Counting the levels of the Hellmann pseudopotential

In the continuum in three dimensions, H = −½∇² + V(r) in atomic units, with V(r) = −1/r + 5e^(−0.1r)/r. For E = −0.006, −0.01 and −0.016, limit the number N(ℓ) of levels below E with angular momentum ℓ, and the total Σ(2ℓ + 1)N(ℓ).

Limits and their constants are rounded outwards to the digits shown (lower ones down, upper ones up), before being turned into whole counts. The tables' limits and the percentages come from the printed numbers.

In t = ln r, N(ℓ) counts the levels of −d²/dt² − q below −λ², where λ = ℓ + ½ and q = r²(E − V)/0.5. At E = −0.006, q = r(2 − 0.012r − 10e^(−0.1r)), which peaks at r ≈ 84 and vanishes at 17.2 and 167. As q ≤ 83.14 ≤ 9.5², only ℓ ≤ 8 can count (Hardy). Each nodal interval needs its own share of ∫q₊^p dt, where q₊ = max(q, 0) (Bargmann for p = 1, otherwise Glaser–Martin–Grosse–Thirring):
∫q₊ dt ≈ 116.14, times 1/2, gives N ≤ 58.07/λ
∫q₊² dt ≈ 7514.5, times 3/16, gives N ≤ 1409/λ³
∫q₊⁴ dt ≈ 3.8728×10⁷, times 945/8192, gives N ≤ 4468000/λ⁷
Solvable wells in t, with y ∝ r^b, give both limits. Morse's c + A(2y − y²) has ⌈(√A − √(λ² − c))/|b| − ½⌉ levels. Pöschl and Teller's c + Ay/(1 + y)² has ⌈(√(A + b²/4) − 2√(λ² − c))/b − ½⌉ levels. A negative count means none. Interval arithmetic proves:
(a) Aimed at ℓ = 0, y = r/84 allows q ≥ −48.62 + 130(2y − y²), so N ≥ ⌈10.901 − √(λ² + 48.62)⌉.
(b) Aimed at ℓ = 6, y = (r/76)^(5/2) allows q ≤ 9.1 + 324y/(1 + y)², so N ≤ ⌈6.718 − 4√(λ² − 9.1)/5⌉ for λ² > 9.1.
(c) Aimed at ℓ = 0, y = (r/66)³ allows q ≤ 0.02 + 560y/(1 + y)², so N ≤ ⌈7.404 − 2√(λ² − 0.02)/3⌉.
The table has the three integral limits that depend on λ, which are to be rounded down, and the lettered ones, which are to be rounded up. Then come the range that all the limits prove, and the true N from a validated node count.
ℓ | p=1 | p=2 | p=4 | (a) | (b) | (c) | proved | N
0 | 116.2 | 11300 | 572000000 | 3.91 | none | 7.09 | 4–8 | 5
1 | 38.8 | 418 | 262000 | 3.76 | none | 6.41 | 4–7 | 5
2 | 23.3 | 90.2 | 7330 | 3.49 | none | 5.75 | 4–6 | 4
3 | 16.6 | 32.9 | 695 | 3.09 | 5.30 | 5.08 | 4–6 | 4
4 | 12.91 | 15.5 | 120 | 2.60 | 4.05 | 4.41 | 3–5 | 4
5 | 10.6 | 8.47 | 29.4 | 2.02 | 3.04 | 3.74 | 3–4 | 3
6 | 8.94 | 5.14 | 9.12 | 1.36 | 2.12 | 3.08 | 2–3 | 2
7 | 7.75 | 3.34 | 3.35 | 0.66 | 1.23 | 2.41 | 1–2 | 1
8 | 6.84 | 2.30 | 1.40 | −0.10 | 0.37 | 1.74 | 0–1 | 1
The total, 195, is bracketed by 4 + 12 + 20 + 28 + 27 + 33 + 26 + 15 = 165 and 8 + 21 + 30 + 42 + 45 + 44 + 39 + 30 + 17 = 276. For ℓ ≤ 8, Bargmann alone allows 986, and all the integrals 780. Numerically, as λ rises from ½, N drops at λ ≈ 2.45, 4.64, 6.18, 7.46 and 8.59. These have Σλ ≈ 29.32 and Σλ³ ≈ 1400, which are 50% and 99% of their Lieb–Thirring limits, 58.07 and 1409.

At E = −0.01, q = r(2 − 0.02r − 10e^(−0.1r)), which peaks at r ≈ 55 and vanishes at 18.1 and 100. As q ≤ 47.26 ≤ 7.5², only ℓ ≤ 6 can count. The integrals are about 50.715, 1877.5 and 3143900, so N ≤ 25.36/λ, 352.1/λ³ and 362700/λ⁷.
(a) Aimed at ℓ = 4, y = r/55 allows q ≥ −62.76 + 110(2y − y²), so N ≥ ⌈9.988 − √(λ² + 62.76)⌉.
(b) Aimed at ℓ = 0, y = r/59 allows q ≥ −50.44 + 94(2y − y²), so N ≥ ⌈9.195 − √(λ² + 50.44)⌉.
(c) Aimed at ℓ = 4, y = (r/52)³ allows q ≤ 0.95 + 196y/(1 + y)², so N ≤ ⌈4.194 − 2√(λ² − 0.95)/3⌉ for λ² > 0.95.
(d) Aimed at ℓ = 0, y = (r/49)⁴ allows q ≤ 0.16 + 292y/(1 + y)², so N ≤ ⌈3.802 − √(λ² − 0.16)/2⌉.
ℓ | p=1 | p=2 | p=4 | (a) | (b) | (c) | (d) | proved | N
0 | 50.8 | 2820 | 46500000 | 2.05 | 2.07 | none | 3.66 | 3–4 | 3
1 | 16.91 | 105 | 21300 | 1.92 | 1.93 | 3.44 | 3.08 | 2–4 | 3
2 | 10.2 | 22.6 | 595 | 1.68 | 1.66 | 2.66 | 2.57 | 2–3 | 2
3 | 7.25 | 8.22 | 56.4 | 1.32 | 1.27 | 1.96 | 2.07 | 2 | 2
4 | 5.64 | 3.87 | 9.71 | 0.87 | 0.78 | 1.27 | 1.57 | 1–2 | 2
5 | 4.62 | 2.12 | 2.39 | 0.34 | 0.21 | 0.59 | 1.06 | 1 | 1
6 | 3.91 | 1.29 | 0.74 | −0.26 | −0.44 | −0.09 | 0.56 | 0 | 0
The total, 65, is bracketed by 3 + 6 + 10 + 14 + 9 + 11 = 53 and 4 + 12 + 15 + 14 + 18 + 11 = 74.

At E = −0.016, q = 2r(1 − 0.016r − 5e^(−0.1r)), which peaks at r ≈ 40 and vanishes at 19.9 and 61.9. As q ≤ 21.48 ≤ 5.5², only ℓ ≤ 4 can count. The integrals are about 15.566, 263.201 and 91248, so N ≤ 7.783/λ, 49.36/λ³ and 10530/λ⁷.
(a) Aimed at ℓ = 0, y = r/40 allows q ≥ −63.66 + 85(2y − y²), so N ≥ ⌈8.719 − √(λ² + 63.66)⌉.
(b) Aimed at ℓ = 3, y = (r/39)⁴ allows q ≤ 88y/(1 + y)², so N ≤ ⌈1.898 − λ/2⌉.
(c) Aimed at ℓ = 0, y = (r/38)⁶ allows q ≤ 140y/(1 + y)², so N ≤ ⌈1.535 − λ/3⌉.
ℓ | p=1 | p=2 | p=4 | (a) | (b) | (c) | proved | N
0 | 15.6 | 395 | 1350000 | 0.72 | 1.65 | 1.37 | 1–2 | 1
1 | 5.19 | 14.7 | 617 | 0.60 | 1.15 | 1.04 | 1–2 | 1
2 | 3.12 | 3.16 | 17.3 | 0.35 | 0.65 | 0.71 | 1 | 1
3 | 2.23 | 1.16 | 1.64 | 0.006 | 0.15 | 0.37 | 1 | 1
4 | 1.73 | 0.55 | 0.29 | −0.45 | −0.35 | 0.04 | 0 | 0
The total, 16, is bracketed by 1 + 3 + 5 + 7 = 16 and 2 + 6 + 5 + 7 = 20.